Quantum Max Cut on a graph with 7 vertices and 12 edges

On 7 qubits, hᵢⱼ = (1 − SWAPᵢⱼ)/2 projects on a singlet. Bound the top eigenvalue λ of Σ hᵢⱼ over the 12 edges 1–2, 1–5, 2–3, 2–5, 3–4, 3–5, 3–6, 4–5, 4–7, 5–6, 5–7, 6–7.

Bounds are rounded outwards (lower ones down, upper ones up). Percentages come from the printed bounds, and the share of λ that the matching achieves is rounded down.

Any state's score bounds λ from below. A maximum cut, {1,3,5,7} | {2,4,6}, misses 1–5, 3–5, 5–7, and scores 9/2 as a product state. Singlets on the matching 1–5, 3–6, 4–7 leave 1/4 on the other edges, and score 3 + 9/4 = 5.25.

From above, a star of d edges has Σh ≤ (d+1)/2, so the positive parts of 2⟨h⟩ − 1 form a fractional matching. Its dual, yᵢ + yⱼ ≥ 1 with y = 1/2 on every vertex, gives λ ≤ (12 + 3.5)/2 = 7.75.

Squares of Hermitian operators are nonnegative, and expand by h² = h and {hᵢⱼ, hᵢₖ} = (hᵢⱼ + hᵢₖ − hⱼₖ)/2. Images are under (4 6).
  (4 − 2h₁₂ − 3h₂₃)² = 16 − 9h₁₂ − 12h₂₃ − 3h₁₃, weight 3
  (10 − 5h₂₃ − 4(h₃₄ + h₃₅ + h₃₆))² = 100 − 45h₂₃ − 38(h₃₄ + h₃₅ + h₃₆) − 10(h₂₄ + h₂₅ + h₂₆) − 8(h₄₅ + h₄₆ + h₅₆), weight 4
  (5 − 2h₃₄ − 3(h₄₅ + h₄₇))² = 25 − 10h₃₄ − 13.5(h₄₅ + h₄₇) − 3(h₃₅ + h₃₇) − 4.5h₅₇, weight 6, 2 images
  (5 − 2(h₁₅ + h₃₅ + h₄₅ + h₅₆))² = 25 − 10(h₁₅ + h₃₅ + h₄₅ + h₅₆) − 2(h₁₃ + h₁₄ + h₁₆ + h₃₄ + h₃₆ + h₄₆), weight 3
  (3 − 2(h₄₇ + h₆₇) − h₅₇)² = 9 − 5(h₄₇ + h₆₇) − 3h₅₇ − (h₄₅ + h₅₆) − 2h₄₆, weight 15
  (3 − 2(h₁₂ + h₁₅ + h₂₅))² = 9 − 6(h₁₂ + h₁₅ + h₂₅), weight 31
  (3 − 2(h₄₅ + h₄₇ + h₅₇))² = 9 − 6(h₄₅ + h₄₇ + h₅₇), weight 10, 2 images
The weighted sum is ≥ 0, with constant 3×16 + 4×100 + 2×6×25 + 3×25 + 15×9 + 31×9 + 2×10×9 = 1417. Dropping non-edges, each coefficient of −h should reach 218:
  1–2: 3×9 + 31×6 = 213, short by 5
  1–5: 3×10 + 31×6 = 216, short by 2
  2–3: 3×12 + 4×45 = 216, short by 2
  2–5: 4×10 + 31×6 = 226
  3–4, 3–6: 4×38 + 6×10 + 3×2 = 218
  3–5: 4×38 + 2×6×3 + 3×10 = 218
  4–5, 5–6: 4×8 + 6×13.5 + 3×10 + 15×1 + 10×6 = 218
  4–7, 6–7: 6×13.5 + 15×5 + 10×6 = 216, short by 2 each
  5–7: 2×6×4.5 + 15×3 + 2×10×6 = 219
Since h ≤ 1, λ ≤ (1417 + 13)/218 < 6.5597.

Diagonalization certifies 6.12589 ≤ λ ≤ 6.12590. Measured from the lower end, the stars are 27% off and these squares 7.1%. At level k of a hierarchy, a semidefinite program finds the best sum of squares of degree-k polynomials in Paulis or swaps:
  Pauli level 1 (16 moments): λ ≤ 8.1918, 34% off
  swap level 1 (81 moments): λ ≤ 6.2355, 1.8% off
  Pauli level 2 (81 moments): λ ≤ 6.1941, 1.1% off
  swap level 2 (141 moments, 0.6 s): λ ≤ 6.12590, <0.001% off

Uncertified ⟨h⟩ at swap level 1 (in brackets, the top eigenstate), for one edge of each symmetry class: 0.58 (0.41) on 1–2, 0.64 (0.66) on 1–5, 0.75 (0.77) on 2–3, 0.26 (0.37) on 2–5, 0.54 (0.53) on 3–4, 0.29 (0.27) on 3–5, 0.51 (0.49) on 4–5, 0.72 (0.69) on 4–7, 0.18 (0.22) on 5–7. The relaxation puts 7.659 on the 21 pairs within {1…7}, where a total spin ≥ 1/2 allows (7 − 1)(7 + 3)/8 = 7.5. That constraint alone gives 6.1888, closing 43% of the gap. Summed before rounding, the relaxation puts 4.003 on 3–4, 3–5, 3–6, 4–5, 4–7, 5–6, 5–7, 6–7, whose top eigenvalue is ≈ 4.000. That constraint alone gains almost nothing.

Total spin 7/2 scores 0. For each lower total spin S, the top eigenvalue, and its bound from swap level 1 with ⟨hS²⟩ = S(S+1)⟨h⟩ imposed:
  S = 5/2, irrep [6,1], dimension 7 − 1 = 6: 3.5; bound 3.501
  S = 3/2, irrep [5,2], dimension 21 − 7 = 14: x/2 ≈ 5.281, where x² − 17x + 68 = 0; bound 5.281
  S = 1/2, irrep [4,3], dimension 35 − 21 = 14: 6.126; bound 6.163
Only S = 1/2 has a bound reaching λ.

By the printed squares alone, the matching achieves 5.25/6.5597 ≥ 80.0% of λ.